Moments of a positive wave function for a sextic potential on the line

(a) A particle on the line has H = −d²/dx² + V with V = 4x⁶ + 8x⁴ + 2x² (ħ²/2m = 1). E₀ is its lowest energy. Enclose E₀ by the method of Handy and Bessis, with no trial state.
(b) As in (a), with V = 4x⁶ + 8x⁴ + 4x².
(c) As in (a), with V = 4x⁶ + 8x⁴ + 10x².

Bounds are rounded outwards (lower ones down, upper ones up). Gaps and percentages come from the rounded numbers as printed.

(a) The ground state has no node, so work among even states. By symmetry all formulas are written for x > 0.

The lowest eigenfunction ψ is positive, so μₙ = (x²ⁿ e^(−x⁴/2 − x²), ψ) are moments of a positive measure; set μ₀ = 1. Moving H onto the test function gives Eμₙ = (H(x²ⁿ e^(−x⁴/2 − x²)), ψ), which fixes each next moment.

Eμ₀ = 2μ₀ + 4μ₁ gives μ₁ = (E − 2)/4. Now μ₁ ≥ 0, that is E ≥ 2.

Eμ₁ = −2μ₀ + 10μ₁ + 12μ₂ gives μ₂ = (E² − 12E + 28)/48. By Cauchy–Schwarz, μ₀μ₂ − μ₁² ≥ 0, that is 8 − E² ≥ 0. Its real zeros are near −2.83 and 2.8284. It is negative for E ≥ 2.83, so E₀ < 2.83.

Eμ₂ = −12μ₁ + 18μ₂ + 20μ₃ gives μ₃ = (E³ − 30E² + 388E − 792)/960. By Cauchy–Schwarz, μ₁μ₃ − μ₂² ≥ 0, that is −E⁴ + 12E³ + 172E² − 672E + 416 ≥ 0. Its real zeros are near −10.6, 0.785, 2.60822 and 19.2. It is negative on [2, 2.608], so E₀ > 2.608.

Eμ₃ = −30μ₂ + 26μ₃ + 28μ₄ gives μ₄ = (E⁴ − 56E³ + 1768E² − 18080E + 37392)/26880. By Cauchy–Schwarz, μ₂μ₄ − μ₃² ≥ 0, that is −E⁶ + 40E⁵ + 304E⁴ − 15136E³ + 66416E² − 236288E + 422016 ≥ 0. Its real zeros are near −20.4, 2.65266, 17.2 and 38.8. It is negative on [2.653, 2.83], so E₀ < 2.653.

So 2.608 ≤ E₀ ≤ 2.653, a gap of 1.7% of the zero-point energy. Numerically (uncertified) E₀ ≈ 2.6420. On the same scale the lower bounds 2.000 and 2.608 miss it by 24% and 1.3%, and the upper bounds 2.830 and 2.653 by 7.1% and 0.42%.

(b) Eμ₀ = 2μ₀ + 6μ₁ gives μ₁ = (E − 2)/6. Now μ₁ ≥ 0, that is E ≥ 2.

Eμ₁ = −2μ₀ + 10μ₁ + 14μ₂ gives μ₂ = (E² − 12E + 32)/84. By Cauchy–Schwarz, μ₀μ₂ − μ₁² ≥ 0, that is −E² − 2E + 17 ≥ 0. Its real zeros are near −5.24 and 3.2426. It is negative for E ≥ 3.25, so E₀ < 3.25.

Eμ₂ = −12μ₁ + 18μ₂ + 22μ₃ gives μ₃ = (E³ − 30E² + 416E − 912)/1848. By Cauchy–Schwarz, μ₁μ₃ − μ₂² ≥ 0, that is −E⁴ + 10E³ + 261E² − 940E + 376 ≥ 0. Its real zeros are near −13.9, 0.460, 2.87480 and 20.5. It is negative on [2, 2.874], so E₀ > 2.874.

Eμ₃ = −30μ₂ + 26μ₃ + 30μ₄ gives μ₄ = (E⁴ − 56E³ + 1856E² − 19648E + 44832)/55440. By Cauchy–Schwarz, μ₂μ₄ − μ₃² ≥ 0, that is −E⁶ + 38E⁵ + 545E⁴ − 19768E³ + 80840E² − 363040E + 826176 ≥ 0. Its real zeros are near −24.4, 2.95100, 18.0 and 40.5. It is negative on [2.951, 3.25], so E₀ < 2.951.

So 2.874 ≤ E₀ ≤ 2.951, a gap of 2.6% of the zero-point energy. Numerically (uncertified) E₀ ≈ 2.9321. On the same scale the lower bounds 2.000 and 2.874 miss it by 32% and 2.0%, and the upper bounds 3.250 and 2.951 by 11% and 0.64%.

(c) Eμ₀ = 2μ₀ + 12μ₁ gives μ₁ = (E − 2)/12. Now μ₁ ≥ 0, that is E ≥ 2.

Eμ₁ = −2μ₀ + 10μ₁ + 20μ₂ gives μ₂ = (E² − 12E + 44)/240. By Cauchy–Schwarz, μ₀μ₂ − μ₁² ≥ 0, that is −E² − 8E + 56 ≥ 0. Its real zeros are near −12.5 and 4.4853. It is negative for E ≥ 4.49, so E₀ < 4.49.

Eμ₂ = −12μ₁ + 18μ₂ + 28μ₃ gives μ₃ = (E³ − 30E² + 500E − 1272)/6720. By Cauchy–Schwarz, μ₁μ₃ − μ₂² ≥ 0, that is −E⁴ + 4E³ + 588E² − 1984E − 416 ≥ 0. Its real zeros are near −24.0, −0.198, 3.5633 and 24.6. It is negative on [2, 3.56], so E₀ > 3.56.

Eμ₃ = −30μ₂ + 26μ₃ + 36μ₄ gives μ₄ = (E⁴ − 56E³ + 2120E² − 24352E + 70032)/241920. By Cauchy–Schwarz, μ₂μ₄ − μ₃² ≥ 0, that is −E⁶ + 32E⁵ + 1376E⁴ − 36448E³ + 125936E² − 967552E + 3504000 ≥ 0. Its real zeros are near −36.4, 3.76417, 19.9 and 45.8. It is negative on [3.765, 4.49], so E₀ < 3.765.

So 3.560 ≤ E₀ ≤ 3.765, a gap of 5.5% of the zero-point energy. Numerically (uncertified) E₀ ≈ 3.7096. On the same scale the lower bounds 2.000 and 3.560 miss it by 46% and 4.0%, and the upper bounds 4.490 and 3.765 by 21% and 1.5%.